Bose–Hubbard model on the strained honeycomb lattice at fixed chemical potential: moment bootstrap

Each site of the infinite strained honeycomb lattice (zigzag chains, joined by vertical bonds) holds any number of bosons, n = b†b. A site has 2 zigzag bonds and 1 vertical bond.
H = −Σ_zigzag (b_i†b_j + h.c.) − 2 Σ_vertical (b_i†b_j + h.c.) + (3/2) Σ n_i(n_i − 1) + ½ Σ n_i.
Bound e, the lowest energy per site over all particle numbers.

Bounds and proved ranges are rounded outwards (lower ends down, upper ends up). Gaps come from the rounded bounds.

For a first lower bound, dropping (b_i − b_j)†(b_i − b_j) ≥ 0 from every bond leaves (3/2)n(n − 1) − (7/2)n on each site. For n = 0, 1, 2, … this convex function starts 0, −7/2, −4, −3/2, 4, so e ≥ −4.

Trial states give the upper bounds −2.517 from a mean-field product with ⟨n⟩ = 1.38 and |⟨b⟩| = 1.14; −2.586 from a product of clusters of 4 sites.

The bootstrap works with the moments of a large periodic lattice's ground state, which stays a ground state when averaged over the space group, complex conjugation and the global phase. Let 1 be a neighbour of site 0 across a zigzag bond and 2 be a neighbour across a vertical bond, and average over the choices. Then
e = ½⟨n⟩ + (3/2)⟨b†²b²⟩ − 2⟨b₀†b₁⟩ − 2⟨b₀†b₂⟩.
Minimizing this under constraints that the ground state obeys gives a lower bound. For any operators O, the matrix ⟨O†O′⟩ is positive (positivity), and ⟨[H, O]⟩ = 0 (stationarity). As no O can lower the energy, the matrix G(O, O′) = ½⟨O†[H, O′] + O′†[H, O]⟩ is positive too (stability). For example,
G(b, b) = −½⟨n⟩ − 3⟨b†²b²⟩ + 2⟨b₀†b₁⟩ + 2⟨b₀†b₂⟩
G(b†, b†) = 1/2 + (13/2)⟨n⟩ + 3⟨b†²b²⟩ − 2⟨b₀†b₁⟩ − 2⟨b₀†b₂⟩
G(n, n) = 2⟨b₀†b₁⟩ + 2⟨b₀†b₂⟩
G(b², b²) = −4⟨b†²b²⟩ − 6⟨b†³b³⟩ + 4⟨b₀†²b₀b₁⟩ + 4⟨b₀†²b₀b₂⟩
G(b†b², b†b²) = −(7/2)⟨b†²b²⟩ − (19/2)⟨b†³b³⟩ − 3⟨b†⁴b⁴⟩ + 4⟨b₀†²b₀b₁⟩ + 4⟨b₀†²b₀b₂⟩ + 2⟨b₀†³b₀²b₁⟩ + 2⟨b₀†³b₀²b₂⟩
G(b†², b†²) = 8 + 52⟨n⟩ + 40⟨b†²b²⟩ + 6⟨b†³b³⟩ − 8⟨b₀†b₁⟩ − 8⟨b₀†b₂⟩ − 4⟨b₀†²b₀b₁⟩ − 4⟨b₀†²b₀b₂⟩
G(b, b†b²) = −(7/2)⟨b†²b²⟩ − 3⟨b†³b³⟩ + 2⟨b₀†²b₀b₁⟩ + 2⟨b₀†²b₀b₂⟩

The first rung is positivity for the operators 1, b₀², b₀³, and b, b† and n on site 0 and its 3 neighbours. Later rungs add stationarity and stability, which grow with the moments in use, and these groups of operators with their adjoints (not counting any that the first rung has):
hops (6 operators): b_i†b_j, n_j on bonds at site 0
far (30 operators): b within three steps
two-step (18 operators): b_i†b_k for two-step paths that contain site 0
cubics (32 operators): b_i, n_i b_i, n_i b_j, b_i†b_j² on the hops' bonds
pairs (13 operators): b_i², b_i b_j there
quartics (19 operators): b_i†²b_i², b_i†²b_i b_j, n_i n_j there
integers: ⟨O†(n₀ − m)(n₀ − m − 1)O′⟩ is positive, for m = 0…3 and O of degree 2 or less
Each dual certificate is checked in interval arithmetic. Its residual is controlled by a priori bounds ⟨b†ᵏbᵏ⟩ ≤ 2.2, 2.9, 5.1, 10, … for k = 1, 2, …, which follow from G(bᵏ, bᵏ) ≥ 0.

Each row keeps the earlier constraints. Where there was a choice, the first column shows the gap that each candidate would leave, and the best was taken. Gaps to −2.586 are relative to the size of the best trial state's hopping energy, which is 5.26.
gap if added | added | moments | largest matrix | e ≥ | gap | seconds (other candidates excluded)
– | first rung | 11 | 5 | −4.167 | 30% | 0.03
– | stationarity and stability | 21 | 5 | −4.167 | 30% | 0.02
hops 6.9%, far 30%, two-step 15%, cubics 9.8%, pairs 30%, quartics 26%, integers 27% | hops | 80 | 11 | −2.949 | 6.9% | 0.05
far 6.9%, two-step 5.0%, cubics 5.0%, pairs 6.2%, quartics 4.9%, integers 6.9% | quartics | 179 | 30 | −2.846 | 4.9% | 0.09
far 4.9%, two-step 3.3%, cubics 4.5%, pairs 4.9%, integers 4.8% | two-step | 269 | 48 | −2.760 | 3.3% | 0.1
far 2.9%, cubics 3.1%, pairs 3.3%, integers 3.3% | far | 317 | 48 | −2.740 | 2.9% | 0.2
cubics 2.1%, pairs 2.9%, integers 2.9% | cubics | 873 | 48 | −2.696 | 2.1% | 2
pairs 2.1%, integers 2.1% | pairs | 873 | 48 | −2.696 | 2.1% | 2
– | integers | 881 | 48 | −2.696 | 2.1% | 2
The last rung has 125 stationarity equations. Its gap is 4.3% without stability, 3.1% without far, 2.9% without cubics, 2.8% without two-step, 2.8% without quartics, 2.4% without hops and still 2.1% without any one of stationarity, integers or pairs.

Some optimal moments of the first and last rungs follow. They are uncertified, and quantities at an optimum use their unrounded values. Extremizing a moment on the last rung, with the energy held below the best trial state's, proves a range for it. A dash marks a first-rung moment that isn't in e.
moment | first rung | last rung | proved range
⟨n⟩ | 1.67 | 1.42 | 1.31 to 1.50
⟨b†²b²⟩ | 1.11 | 1.31 | 1.09 to 1.48
⟨b₀†b₁⟩ | 1.67 | 1.32 | 1.18 to 1.39
⟨b₀†b₂⟩ | 1.67 | 1.36 | 1.23 to 1.44
⟨n₀n₁⟩ | – | 1.89 | 1.61 to 2.12
⟨b†³b³⟩ | – | 0.76 | 0.54 to 0.91
At the last optimum, G(b, b†b²)² ≤ G(b, b) G(b†b², b†b²) reads 0.881² ≤ 0.730 × 3.57. The density is strictly between 1 and 2, which excludes a Mott insulator of integer filling. Maximizing e under the same constraints, with no trial state, gives e ≤ −0.363. In all, −2.696 ≤ e ≤ −2.586. Fitted to the last rung's moments, the operator A ≈ b₀ + 0.3n₀b₀ − 0.31 Σ_zigzag b_j − 0.68 Σ_vertical b_j + 0.018n₀ Σ_zigzag b_j + 0.036n₀ Σ_vertical b_j − 0.022 Σ_zigzag n_j b_j − 0.065 Σ_vertical n_j b_j has ⟨A†A⟩ = 0.0010 before rounding, against 1.4 for its first term alone, so its square is a nearly tight constraint.

With stationarity, stability, hops, quartics and two-step added, at other chemical potentials:
coefficient of Σ n | e ≥ | trial state's e | ⟨n⟩
2 | −1.02 | −0.89 | 0.58 to 1.03
5/4 | −1.79 | −1.63 | 0.83 to 1.30
−1/4 | −3.94 | −3.73 | 1.35 to 1.84
−1 | −5.30 | −5.08 | 1.62 to 2.11